Replacing the long-range repulsion in an 11-dot piece of the triangular lattice by a short-range lower bound

The dots, with one orbital each, lie on a triangular grid:

 1   2
   3   4   5   6
         7   8   9
          10  11

The 19 nearest-neighbour bonds are 1–2–3–4–5–6, 7–8–9, 10–11, 1–3, 2–4, 4–7, 5–7, 5–8, 6–8, 6–9, 7–10, 8–10, 8–11 and 9–11. The Hamiltonian is H = −t Σ hᵢⱼ + U Σ nᵢ↑nᵢ↓ + Σ Vᵢⱼnᵢnⱼ, where hᵢⱼ = Σσ (c†ᵢσ cⱼσ + h.c.) hops along a bond. Here t = 1 and U = 4, so energies are in units of t. The last sum has each pair of dots once. At r spacings apart, Vᵢⱼ is 2/r rounded to 0.01.

E₀ is the lowest energy of this finite extended Hubbard model with four electrons. How much of the repulsion can a short-range model keep, while staying below it as an operator?

Bounds are rounded outwards (lower ones down, upper ones up), and the uniform repulsion W is rounded down. Errors come from the printed numbers.

Up to one-body terms the repulsion is ½Σᵢⱼ Vᵢⱼnᵢnⱼ, with Vᵢᵢ = U. Some of its rows are:
dot 1: 4.00, 2.00, 2.00, 1.15, 0.76, 0.55, 0.76, 0.58, 0.46, 0.55, 0.46
dot 2: 2.00, 4.00, 2.00, 2.00, 1.15, 0.76, 1.00, 0.76, 0.58, 0.67, 0.55
dot 4: 1.15, 2.00, 2.00, 4.00, 2.00, 1.00, 2.00, 1.15, 0.76, 1.00, 0.76
dot 5: 0.76, 1.15, 1.00, 2.00, 4.00, 2.00, 2.00, 2.00, 1.15, 1.15, 1.00
dot 6: 0.55, 0.76, 0.67, 1.00, 2.00, 4.00, 1.15, 2.00, 2.00, 1.00, 1.15
dot 8: 0.58, 0.76, 0.76, 1.15, 2.00, 2.00, 2.00, 4.00, 2.00, 2.00, 2.00

Put xᵢ = nᵢ − ρᵢ, with ρ = (0.5, 0.52, 0.52, 0.37, 0.22, 0.25, 0.22, 0.49, 0.33, 0.25, 0.33) rounded from the symmetry-averaged density of H's numerical ground state, so that Σxᵢ = 0; all eigenvalues below are on such neutral vectors. If V − W is positive semidefinite on them, dropping ½x·(V − W)x can only lower the energy. This is Onsager's argument, and it leaves the repulsion W and a one-body potential. The simpler model's ground state, tried in the full H, also gives an upper bound. A uniform on-site W can be as large as V's least eigenvalue, 1.232, whose charge pattern is (0.25, −0.26, −0.26, 0.63, −0.34, 0.09, −0.34, 0.37, −0.12, 0.09, −0.12). With W = 1.23, the dropped term's mean in H's numerical ground state is spread over V's eigenvectors as follows.

eigenvalue v | ⟨x²⟩ along it | ½(v − 1.23)⟨x²⟩
1.232 | 0.3655 | 0.0004
1.296 | 0.2653 | 0.009
1.601 | 0.4152 | 0.077
1.811 | 0.3019 | 0.088
1.840 | 0.3159 | 0.096
2.031 | 0.4197 | 0.168
2.447 | 0.3327 | 0.202
3.862 | 0.2165 | 0.285
4.125 | 0.2140 | 0.310
7.249 | 0.0536 | 0.161

A small semidefinite program then chooses, for each of two ranges, a W that is positive semidefinite on neutral vectors and makes that mean nearly least, and V − W ⪰ 0 is checked exactly after rounding. The table has one entry of each symmetry class where some W isn't 0.

dot or pair | V | W on-site | W up to one bond
1 | 4.00 | 1.40 | 3.56
2 | 4.00 | 1.92 | 3.03
4 | 4.00 | 0.59 | 1.73
5 | 4.00 | 0.94 | 2.39
6 | 4.00 | 1.50 | 2.81
8 | 4.00 | 1.53 | 3.10
9 | 4.00 | 1.28 | 2.74
1–2 | 2.00 | 0 | 1.40
2–3 | 2.00 | 0 | 1.15
2–4 | 2.00 | 0 | 0.50
4–5 | 2.00 | 0 | 0.51
5–6 | 2.00 | 0 | 0.84
5–7 | 2.00 | 0 | 0.74
5–8 | 2.00 | 0 | 0.91
6–8 | 2.00 | 0 | 1.04
6–9 | 2.00 | 0 | 0.92
8–9 | 2.00 | 0 | 1.07
9–11 | 2.00 | 0 | 0.85

Each interacting model's energy is certified by Cholesky factorization in every spin sector, in about 1.1 s. The best determinant found gives −5.048, which is 0.230 above the last row's upper bound. Errors are measured from that bound, as shares of this correlation energy.

W | largest eigenvalue of V − W | dropped term's mean in H's state | Σ⟨nᵢ↑nᵢ↓⟩ in the simpler model | E₀ ≥ | E₀ ≤ | lower bound's error
none (Hartree) | 7.25 | 3.180 | 0.38 | −8.727 | −4.851 | 1500%
uniform on-site | 6.02 | 1.396 | 0.30 | −6.777 | −5.136 | 652%
on-site | 5.75 | 1.150 | 0.28 | −6.567 | −5.067 | 560%
up to one bond | 1.98 | 0.238 | 0.26 | −5.524 | −5.270 | 107%
all of V | 0.00 | 0.000 | 0.25 | −5.279 | −5.278 | –

Cutting V off in the fluctuations x, while keeping the one-body potential, isn't safe. Taking U alone or U and the bonds' Vᵢⱼ as W leaves least eigenvalues of −2.77 and −2.90 in V − W, and gives energies of about −2.763 and −5.040, both above E₀.